# Ruling out fractional charges with products of consecutive integers: 8 electrons in 5 orbitals of CuSH

CuSH. It lies in the xy plane. Bond lengths in Å: Cu–S 2.14. We keep 8 electrons in 5 atom-centred combinations of RHF/def2-SVP orbitals, and freeze the other 38. They are 1 = dxz(Cu), 2 = d(Cu), 3 = s(Cu), 4 = sp(S→Cu), 5 = pz(S). Only h_pp and the Coulomb integrals (pp|qq) are kept, with the mean field of the other repulsion integrals included in h.

H = Σ h_pq E_pq + ½ Σ (pq|rs) (E_pq E_rs − δ_qr E_ps), where E_pq = a†_p↑ a_q↑ + a†_p↓ a_q↓. It is defined by these rounded integrals, in millihartree, with h_pq = h_qp and (pq|rs) = (qp|rs) = (rs|pq). Any others are zero.
h11 = −4476, h22 = −4442, h33 = −2472, h44 = −3015, h55 = −2483
(11|11) = 1023, (11|22) = 914, (11|33) = 393, (11|44) = 305, (11|55) = 235, (22|22) = 975, (22|33) = 392, (22|44) = 318, (22|55) = 239, (33|33) = 295, (33|44) = 249, (33|55) = 209, (44|44) = 547, (44|55) = 425, (55|55) = 453

Proved bounds with decimals are rounded down, and the gaps between bounds come from the printed numbers. Means, estimates and other approximate numbers below are rounded one at a time, so a list of them can miss its exact total in the last digit, and one that shows as zero may just be small. The bounds and gains that are used to compare choices come from unrounded coefficients, so a proof with rounded ones can differ from them. Choices that are combined are tuned again together, so their gains do not simply add.

With no hopping, H depends only on the occupations n_p, which are 0, 1 or 2 and add up to 8:
H = Σ h_pp n_p + ½ Σ (pp|pp) n_p (n_p − 1) + Σ_{p<q} (pp|qq) n_p n_q.
Its lowest value E belongs to the best way of assigning whole electrons to the atoms' orbitals. Finding that is hard in general, and a lower bound that is to stay tight as a real molecule's bonds are pulled apart has to solve a problem of this type. The aim is to prove which assignment is best without listing them all.

## Letting the occupations be any real numbers

Eliminate n5 with the total, and complete the square in each of the others. The weights are all positive, and the constant that is left gives E ≥ −16151.6. All the squares vanish when every orbital has the same potential, as in electronegativity equalization, which happens at
n ≈ (1.88, 1.81, 0.64, 2.54, 1.12).

## A good assignment

Rounding these so as to keep their total gives the occupations 22121, with the energy −16053. Now try moving one electron at a time.
From 22121, the best moves change the energy by 94 for 1 → 3, 80 for 2 → 3, −37 for 3 → 5 and 100 for 4 → 5. Take 3 → 5.
From 22022, the best moves change the energy by 166 for 1 → 3, 147 for 2 → 3, 137 for 4 → 3 and 37 for 5 → 3. None of them lowers it, so E ≤ −16090.

## Using that they are integers

Any sum q of occupations, with signs, is an integer, so (q − k)(q − k − 1) ≥ 0 for every integer k. Products of any two of the n_p and 2 − n_p are nonnegative too. We may subtract positive multiples of these from H, so long as its quadratic part stays positive, and complete the squares again. A product can help only if it is negative where the bound is now reached. And if the proof is to be exact, the product must be zero for the best assignment.

So in each round we use the unrounded occupations to evaluate (q − k)(q − k − 1) for every short sum q, with the k that makes it lowest, and every product of two of the n_p and 2 − n_p. Each table below has up to ten of the negative ones, picked to favour those that are short, strongly negative, and zero for our assignment. Rounding their tuned multiples can make the quadratic part negative, so we try five choices of safety margin and number of decimals, and keep the first whose bound rounds up to the highest integer.

## Round 1

With sums of up to three occupations, there are 110 products to choose from.

| product | its value there | gain, if it alone is added (computed) |
| --- | --- | --- |
| (n2 − 1)(n2 − 2) | −0.15 | 3 |
| (n4 − 2)(n4 − 3) | −0.25 | 14 |
| n1 (2 − n4) | −1.01 | 19 |
| n3 (n3 − 1) | −0.23 | 10 |
| n4 (2 − n4) | −1.36 | 19 |
| (n1 + n3 − 2)(n1 + n3 − 3) | −0.25 | 11 |
| (n1 + n4 − 4)(n1 + n4 − 5) | −0.24 | 6 |
| (n2 + n3 − 2)(n2 + n3 − 3) | −0.25 | 10 |
| (n2 + n4 − 4)(n2 + n4 − 5) | −0.23 | 5 |
| (n4 + n5 − 3)(n4 + n5 − 4) | −0.22 | 17 |

Each of these is zero for 22022.

Tuning all the multiples together, and leaving out those that add little, subtract
21(n2 − 1)(n2 − 2) + 46 n4 (2 − n4) + 16(n2 + n3 − 2)(n2 + n3 − 3) + 126(n4 + n5 − 3)(n4 + n5 − 4)
Completing the squares exactly then gives E ≥ −16097.5.

## Round 2

With the best multiples the quadratic part becomes flat in some directions, so the bound is now reached on a whole line or plane, and what matters is a product's mean over a distribution there. The distribution that the products so far can't rule out has means and variances of about
(1.82, 1.99, 0.31, 2.00, 1.89) and (0.02, 0.01, 0.13, 0.01, 0.05).

| product | its mean there | gain, if it alone is added (computed) |
| --- | --- | --- |
| (n1 − 1)(n1 − 2) | −0.13 | 4 |
| n3 (n3 − 1) | −0.08 | 1 |
| (n1 + n2 − 3)(n1 + n2 − 4) | −0.15 | 7 |
| (n1 + n4 − 3)(n1 + n4 − 4) | −0.10 | 2 |
| (n1 − n4 + 1)(n1 − n4) | −0.15 | 3 |
| (n2 − n3 − 1)(n2 − n3 − 2) | −0.14 | 1 |
| (n3 + n4 − 2)(n3 + n4 − 3) | −0.13 | 2 |
| (n3 + n5 − 2)(n3 + n5 − 3) | −0.14 | 6 |
| (n2 − n3 − n4 + 1)(n2 − n3 − n4) | −0.18 | 1 |
| (n3 + n4 + n5 − 4)(n3 + n4 + n5 − 5) | −0.15 | 7 |

Each of these is zero for 22022.

Tuning all the multiples together, and leaving out those that add little, subtract in all
47 n4 (2 − n4) + 128(n4 + n5 − 3)(n4 + n5 − 4) + 96(n3 + n4 + n5 − 4)(n3 + n4 + n5 − 5)
Completing the squares exactly then gives E ≥ −16090.1.

## Result

Every assignment has an integer energy, so the bound can be rounded up. That proves that E = −16090 exactly for this Hamiltonian, and that no assignment is better than 22022. Letting the occupations be any real numbers made the first bound too low by about 62 millihartree.

# The same method for 7 electrons in 5 orbitals of Cl···H···SiH₃ with H1 1.28 Å from Cl and 2.75 Å from Si

The reacting complex Cl···H···SiH₃, with H1 1.28 Å from Cl and 2.75 Å from Si, in a straight line. Its heavy atoms lie along y. We keep 7 electrons in 5 atom-centred combinations of ROHF/cc-pVDZ orbitals of the doublet, and freeze the other 28. They are 1 = s(H1), 2 = sp(Cl→H1), 3 = px(Cl), 4 = pz(Cl), 5 = sp(Si). Only h_pp and the Coulomb integrals (pp|qq) are kept, with the mean field of the other repulsion integrals included in h.

H = Σ h_pq E_pq + ½ Σ (pq|rs) (E_pq E_rs − δ_qr E_ps), where E_pq = a†_p↑ a_q↑ + a†_p↓ a_q↓. It is defined by these rounded integrals, in units of 5 millihartree, with h_pq = h_qp and (pq|rs) = (qp|rs) = (rs|pq). Any others are zero.
h11 = −520, h22 = −668, h33 = −594, h44 = −594, h55 = −275
(11|11) = 158, (11|22) = 91, (11|33) = 68, (11|44) = 68, (11|55) = 51, (22|22) = 135, (22|33) = 102, (22|44) = 102, (22|55) = 34, (33|33) = 105, (33|44) = 93, (33|55) = 31, (44|44) = 105, (44|55) = 31, (55|55) = 85

With no hopping, H depends only on the occupations n_p, which are 0, 1 or 2 and add up to 7:
H = Σ h_pp n_p + ½ Σ (pp|pp) n_p (n_p − 1) + Σ_{p<q} (pp|qq) n_p n_q.
Its lowest value E belongs to the best way of assigning whole electrons to the atoms' orbitals.

## Letting the occupations be any real numbers

Eliminate n5 with the total, and complete the square in each of the others. The weights are all positive, and the constant that is left gives E ≥ −2288.41. All the squares vanish when every orbital has the same potential, as in electronegativity equalization, which happens at
n ≈ (0.73, 1.78, 1.79, 1.79, 0.90).

## A good assignment

Rounding these so as to keep their total gives the occupations 02221, with the energy −2262. Now try moving one electron at a time.
From 02221, the best moves change the energy by −15 for 2 → 1, −15 for 3 → 1, −15 for 4 → 1 and 17 for 5 → 1. Take 2 → 1.
From 11221, the best moves change the energy by 15 for 1 → 2, 0 for 3 → 2, 0 for 4 → 2 and 32 for 5 → 2. None of them lowers it, so E ≤ −2277.

## Round 1

With sums of up to three occupations, there are 110 products to choose from.

| product | its value there | gain, if it alone is added (computed) |
| --- | --- | --- |
| (n2 − 1)(n2 − 2) | −0.17 | 0.6 |
| (n3 − 1)(n3 − 2) | −0.16 | 0.4 |
| (n4 − 1)(n4 − 2) | −0.16 | 0.4 |
| n1 (n1 − 1) | −0.20 | 3.2 |
| (n1 + n2 − 2)(n1 + n2 − 3) | −0.25 | 3.5 |
| (n1 + n3 − 2)(n1 + n3 − 3) | −0.25 | 1.8 |
| (n1 + n4 − 2)(n1 + n4 − 3) | −0.25 | 1.8 |
| (n2 + n3 − 3)(n2 + n3 − 4) | −0.24 | 1.6 |
| (n2 + n4 − 3)(n2 + n4 − 4) | −0.24 | 1.6 |
| (n3 + n4 − 3)(n3 + n4 − 4) | −0.24 | 2.0 |

Each of these is zero for 11221.

Tuning all the multiples together, and leaving out those that add little, subtract
21.6 n1 (n1 − 1) + 9(n1 + n2 − 2)(n1 + n2 − 3) + 5.9(n2 + n3 − 3)(n2 + n3 − 4) + 5.9(n2 + n4 − 3)(n2 + n4 − 4) + 2.9(n3 + n4 − 3)(n3 + n4 − 4)
Completing the squares exactly then gives E ≥ −2279.49.

## Round 2

With the best multiples the quadratic part becomes flat in some directions, so the bound is now reached on a whole line or plane, and what matters is a product's mean over a distribution there. The distribution that the products so far can't rule out has means and variances of about
(1.00, 1.63, 1.79, 1.79, 0.79) and (0.00, 0.26, 0.23, 0.23, 0.00).

| product | its mean there | gain, if it alone is added (computed) |
| --- | --- | --- |
| (2 − n2)(2 − n3) | −0.05 | 0.0 |
| (2 − n3)(2 − n4) | −0.07 | 0.2 |
| n5 (n5 − 1) | −0.17 | 2.4 |
| (n1 + n5 − 1)(n1 + n5 − 2) | −0.17 | 2.4 |
| (n1 − n5)(n1 − n5 − 1) | −0.16 | 0.7 |
| (n1 − n3 − n4 + 3)(n1 − n3 − n4 + 2) | −0.03 | 0.0 |
| (n1 − n3 − n5 + 2)(n1 − n3 − n5 + 1) | −0.03 | 0.0 |
| (n1 − n4 − n5 + 2)(n1 − n4 − n5 + 1) | −0.03 | 0.0 |
| (n2 + n3 + n4 − 5)(n2 + n3 + n4 − 6) | −0.17 | 2.4 |

Each of these is zero for 11221.

Tuning all the multiples together, and leaving out those that add little, subtract in all
6 n1 (n1 − 1) + 9(n1 + n2 − 2)(n1 + n2 − 3) + 5(n2 + n3 − 3)(n2 + n3 − 4) + 5(n2 + n4 − 3)(n2 + n4 − 4) + 2(n3 + n4 − 3)(n3 + n4 − 4) + 25(n2 + n3 + n4 − 5)(n2 + n3 + n4 − 6)
Completing the squares exactly then gives E ≥ −2277.69.

## Result

Every assignment has an integer energy, so the bound can be rounded up. That proves that E = −2277 exactly for this Hamiltonian, and that no assignment is better than 11221. Letting the occupations be any real numbers made the first bound too low by about 57 millihartree.

# The same method for 7 electrons in 5 orbitals of Cl···H···SiH₃ with H1 1.98 Å from Cl and 1.50 Å from Si

The reacting complex Cl···H···SiH₃, with H1 1.98 Å from Cl and 1.50 Å from Si, in a straight line. Its heavy atoms lie along y. We keep 7 electrons in 5 atom-centred combinations of ROHF/cc-pVDZ orbitals of the doublet, and freeze the other 28. They are 1 = s(H1), 2 = sp(Si→H1), 3 = px(Cl), 4 = pz(Cl), 5 = py(Cl). Only h_pp and the Coulomb integrals (pp|qq) are kept, with the mean field of the other repulsion integrals included in h.

H = Σ h_pq E_pq + ½ Σ (pq|rs) (E_pq E_rs − δ_qr E_ps), where E_pq = a†_p↑ a_q↑ + a†_p↓ a_q↓. It is defined by these rounded integrals, in units of 5 millihartree, with h_pq = h_qp and (pq|rs) = (qp|rs) = (rs|pq). Any others are zero.
h11 = −447, h22 = −299, h33 = −574, h44 = −574, h55 = −592
(11|11) = 160, (11|22) = 78, (11|33) = 50, (11|44) = 50, (11|55) = 57, (22|22) = 91, (22|33) = 33, (22|44) = 33, (22|55) = 35, (33|33) = 106, (33|44) = 94, (33|55) = 96, (44|44) = 106, (44|55) = 96, (55|55) = 110

With no hopping, H depends only on the occupations n_p, which are 0, 1 or 2 and add up to 7:
H = Σ h_pp n_p + ½ Σ (pp|pp) n_p (n_p − 1) + Σ_{p<q} (pp|qq) n_p n_q.
Its lowest value E belongs to the best way of assigning whole electrons to the atoms' orbitals.

## Letting the occupations be any real numbers

Eliminate n5 with the total, and complete the square in each of the others. The weights are all positive, and the constant that is left gives E ≥ −2172.94. All the squares vanish when every orbital has the same potential, as in electronegativity equalization, which happens at
n ≈ (1.10, 0.57, 1.76, 1.76, 1.80).

## A good assignment

Rounding these so as to keep their total gives the occupations 10222, with the energy −2147. Now try moving one electron at a time.
From 10222, the best moves change the energy by −14 for 3 → 2, −14 for 4 → 2, 11 for 5 → 1 and −13 for 5 → 2. Take 3 → 2.
From 11122, the best moves change the energy by 29 for 2 → 1, 14 for 2 → 3, 0 for 4 → 3 and 1 for 5 → 3. None of them lowers it, so E ≤ −2161.

## Round 1

With sums of up to three occupations, there are 110 products to choose from.

| product | its value there | gain, if it alone is added (computed) |
| --- | --- | --- |
| (n3 − 1)(n3 − 2) | −0.18 | 0.5 |
| (n4 − 1)(n4 − 2) | −0.18 | 0.5 |
| (n5 − 1)(n5 − 2) | −0.16 | 0.3 |
| n2 (n2 − 1) | −0.25 | 6.4 |
| (n2 + n3 − 2)(n2 + n3 − 3) | −0.22 | 0.9 |
| (n2 + n4 − 2)(n2 + n4 − 3) | −0.22 | 0.9 |
| (n2 + n5 − 2)(n2 + n5 − 3) | −0.23 | 0.9 |
| (n3 + n4 − 3)(n3 + n4 − 4) | −0.25 | 1.9 |
| (n3 + n5 − 3)(n3 + n5 − 4) | −0.25 | 1.6 |
| (n4 + n5 − 3)(n4 + n5 − 4) | −0.25 | 1.6 |

Each of these is zero for 11122.

Tuning all the multiples together, and leaving out those that add little, subtract
1.6(n3 − 1)(n3 − 2) + 1.6(n4 − 1)(n4 − 2) + 26 n2 (n2 − 1) + 4.3(n2 + n3 − 2)(n2 + n3 − 3) + 4.3(n2 + n4 − 2)(n2 + n4 − 3) + 5.6(n3 + n4 − 3)(n3 + n4 − 4)
Completing the squares exactly then gives E ≥ −2162.78.

## Round 2

With the best multiples, the squares now vanish at n ≈ (0.81, 1.00, 2.00, 2.00, 1.19).

| product | its value there | gain, if it alone is added (computed) |
| --- | --- | --- |
| (n5 − 1)(n5 − 2) | −0.15 | 0.1 |
| n1 (n1 − 1) | −0.15 | 0.2 |
| (n1 + n2 − 1)(n1 + n2 − 2) | −0.15 | 1.7 |
| (n1 + n3 − 2)(n1 + n3 − 3) | −0.15 | 0.1 |
| (n1 + n4 − 2)(n1 + n4 − 3) | −0.15 | 0.1 |
| (n1 − n5 + 1)(n1 − n5) | −0.23 | 0.1 |
| (n2 + n5 − 2)(n2 + n5 − 3) | −0.15 | 0.1 |
| (n3 + n5 − 3)(n3 + n5 − 4) | −0.15 | 0.1 |
| (n4 + n5 − 3)(n4 + n5 − 4) | −0.15 | 0.1 |
| (n1 + n2 − n5)(n1 + n2 − n5 − 1) | −0.23 | 0.1 |

Each of these is zero for 11122.

Tuning all the multiples together, and leaving out those that add little, subtract in all
16.9 n2 (n2 − 1) + 5.9(n2 + n3 − 2)(n2 + n3 − 3) + 5.9(n2 + n4 − 2)(n2 + n4 − 3) + 4.6(n3 + n4 − 3)(n3 + n4 − 4) + 24.2(n1 + n2 − 1)(n1 + n2 − 2)
Completing the squares exactly then gives E ≥ −2161.09.

## Result

Every assignment has an integer energy, so the bound can be rounded up. That proves that E = −2161 exactly for this Hamiltonian, and that no assignment is better than 11122. Letting the occupations be any real numbers made the first bound too low by about 60 millihartree.